The fourth [3,1]S level of four electrons on a many-valley donor of charge 4, by projecting the repulsion

In an isotropic effective-mass model, four electrons with spin and valley labels are bound to a fixed charge Z = 4. In the continuum and in effective hartree, H = Σᵢ(pᵢ²/2 − 4/rᵢ) + Σᵢ<ⱼ 1/rᵢⱼ. The sector [3,1]S has an orbital function of Young symmetry [3,1] (three electrons can share an orbital, but not four), L = 0 and even parity, with multiplets at E₁ ≤ E₂ ≤ …. Enclose E₄.

Bounds and ranges are rounded outwards (lower ends down, upper ends up), with levels without repulsion and the blocks' levels rounded down. The shares kept and each step's gap come from the printed numbers.

Without repulsion the orbitals lie at −8/n², and [3,1]S begins with 1s³2s at −26; 1s³3s at −24.889; 1s³4s at −24.5; 1s³5s at −24.32; 1s³6s at −24.223. So E₄ ≥ −24.32. As Z → ∞ the fourth level becomes 1s³5s. The hydrogenic Slater integrals of 1s³5s, in units of Z, are F⁰ = 5/8 for 1s²; F⁰ = 756167/20155392, G⁰ = 0.001177 for 1s5s.

For a projector P on pair functions, Cauchy–Schwarz gives 1/r₁₂ ≥ P(P r₁₂ P)⁻¹P (Bazley). With a single function this replaces ⟨1/r₁₂⟩ by 1/⟨r₁₂⟩. At Z = 4 the six pairs of 1s³5s [3,1]S are:
pair | number | ⟨1/r₁₂⟩ | ⟨r₁₂⟩ | share kept
1s² [2]S | 3 | F⁰ = 2.500 | 0.5469 | 73%
1s5s [1,1]S | 2 | F⁰ − G⁰ = 0.1454 | 9.385 | 73%
1s5s [2]S | 1 | F⁰ + G⁰ = 0.1548 | 9.384 | 69%
Summed over pairs, that keeps 5.81 of a repulsion of 7.95.

Let P cover all pairs from 1s–5s, so that an electron outside this set feels no repulsion. Lower all omitted orbitals of each l to the first of them, written for instance ≥6s (Fox). This comparison Hamiltonian splits into blocks. The inner block, with all four in the set, has 105 states, starting at −18.607, −18.447, −18.342 and −17.807. The others have infinitely degenerate levels. Here are the lowest few, one for each symmetry of the core, which is named by its largest component:
1s³ [3]S + ≥6s: −18.365 − 8/36 ≥ −18.588
1s² [2]S + ≥2p, ≥2p: −14.103 − 8/4 − 8/4 ≥ −18.103
The first undercuts −17.807, so E₄ ≥ −18.588.

Next we add hydrogenic shells or compact orbitals r^(l+j) exp(−8r), j = 0, 1, …, whose one-electron levels are also replaced by lower bounds. Compact (1,1) means one s and one p in all. At each step E₄ lies above the lesser of the two block columns, and below full CI in the same orbitals, all verified in interval arithmetic. Gaps are relative to 6.998, the best CI energy's rise above −24.32, and times leave out the integrals and the other moves.
step | added | states | inner block's fourth level | lowest other block | CI | gap | seconds | other moves tried, and their gaps
1 | 1s–5s | 105 | −17.807 | [3]S + ≥6s at −18.588 | −15.728 | 41% | 0.04 | –
2 | 6s–7s | 378 | −18.365 | [3]S + ≥8s at −18.485 | −17.033 | 21% | 0.1 | compact (1,1): 30%
3 | compact (1,1) | 694 | −17.760 | [3]S + ≥8s at −17.881 | −17.145 | 11% | 0.09 | 8s–9s: 20%
4 | compact (2,2,1) | 1446 | −17.504 | [2]S + ≥2p, ≥2p at −17.728 | −17.250 | 6.8% | 0.2 | 8s–9s: 9.4%
5 | 8s–9s, 2p | 3420 | −17.518 | [3]S + ≥10s at −17.574 | −17.284 | 4.1% | 0.5 | compact (3,3,2,1): 6.0%
6 | compact (3,3,2,1) | 7037 | −17.437 | [3]S + ≥10s at −17.493 | −17.313 | 2.6% | 0.9 | 10s–11s: 3.8%
7 | compact (5,4,3,2) | 16973 | −17.407 | [3]S + ≥10s at −17.463 | −17.320 | 2.0% | 2.1 | 10s–11s: 2.2%
8 | compact (7,6,5,4,3) | 78703 | −17.383 | [3]S + ≥10s at −17.436 | −17.322 | 1.6% | 57 | 10s–11s: 1.7%
Step 2 moves the limiting block's ≥6s to ≥8s, worth 8(1/36 − 1/64) = 0.0972, and the bound, now set by [3]S + ≥8s, gains 0.103. Step 5 moves the limiting block's ≥2p to ≥3p for two electrons, worth 8(1/4 − 1/9 + 1/4 − 1/9) = 2.22, and the bound, now set by [3]S + ≥10s, gains 0.154. The block [3]S + ≥10s still limits the last step. Further shells weren't added, within the limits set on the ladder. Thus −17.436 ≤ E₄ ≤ −17.322, from step 8.

These diagnostics are uncertified, and use unrounded values. The last CI state's repulsion of 6.06 comes mainly from the pair symmetries below. The fourth column is the share that the projection misses in each step's own CI state, or a dash if that has no such pairs. The last is how far the fourth inner level, whichever state that then is, falls if this symmetry's repulsion is dropped.
symmetry | pairs | repulsion | missed at steps 1–8 | fall
[2]S | 3.99 | 5.95 | 22%, 18%, 5.3%, 2.6%, 2.5%, 1.7%, 1.4%, 0.94% | 6.71
[1,1]S | 2.00 | 0.104 | 23%, 1.8%, 1.7%, 1.6%, 0.23%, 0.18%, 0.17%, 0.15% | 0.162
[2]P° | 0.01 | 0.0135 | –, –, 19%, 6.7%, 6.1%, 3.3%, 2.6%, 1.6% | 0.0165
In all 0.056 is missed, 99% of it in [2]S pairs, against a last gap of 0.114 that includes a drop of 0.053 to the block [3]S + ≥10s. Traces aside, the CI state (in brackets, the inner block's) has 3.993 (3.994) s and 0.007 (0.006) p electrons, and in unscreened orbitals it includes 48% (46%) 1s³8s, 17% (20%) 1s³9s, 11% (10%) 1s³6s and 5.8% (5.9%) 1s³7s.

The [3,1]S continuum starts at the lowest [3]S level of three electrons, which a separate calculation puts in [−17.30, −17.29]. So E₄ is bound by 0.02 to 0.15. Step 8's other eigenvalues put E₁ in [−17.578, −17.514], E₂ in [−17.438, −17.376] and E₃ in [−17.436, −17.338]. With the inner block's next level in place of its fourth, the best step gives only E₅ ≥ −17.436, which proves no gap above E₄.

Beyond first order, Δ = E₄ + (38/25)Z² − 1.98637Z lies in [−1.062, −0.947]. Projection and CI at other charges give:
Z = 6 (1s–9s + 25 compact): E₄ in [−43.860, −43.748], Δ in [−1.059, −0.946]
Z = 10 (1s–7s + 25 compact): E₄ in [−133.306, −133.078], Δ in [−1.170, −0.941]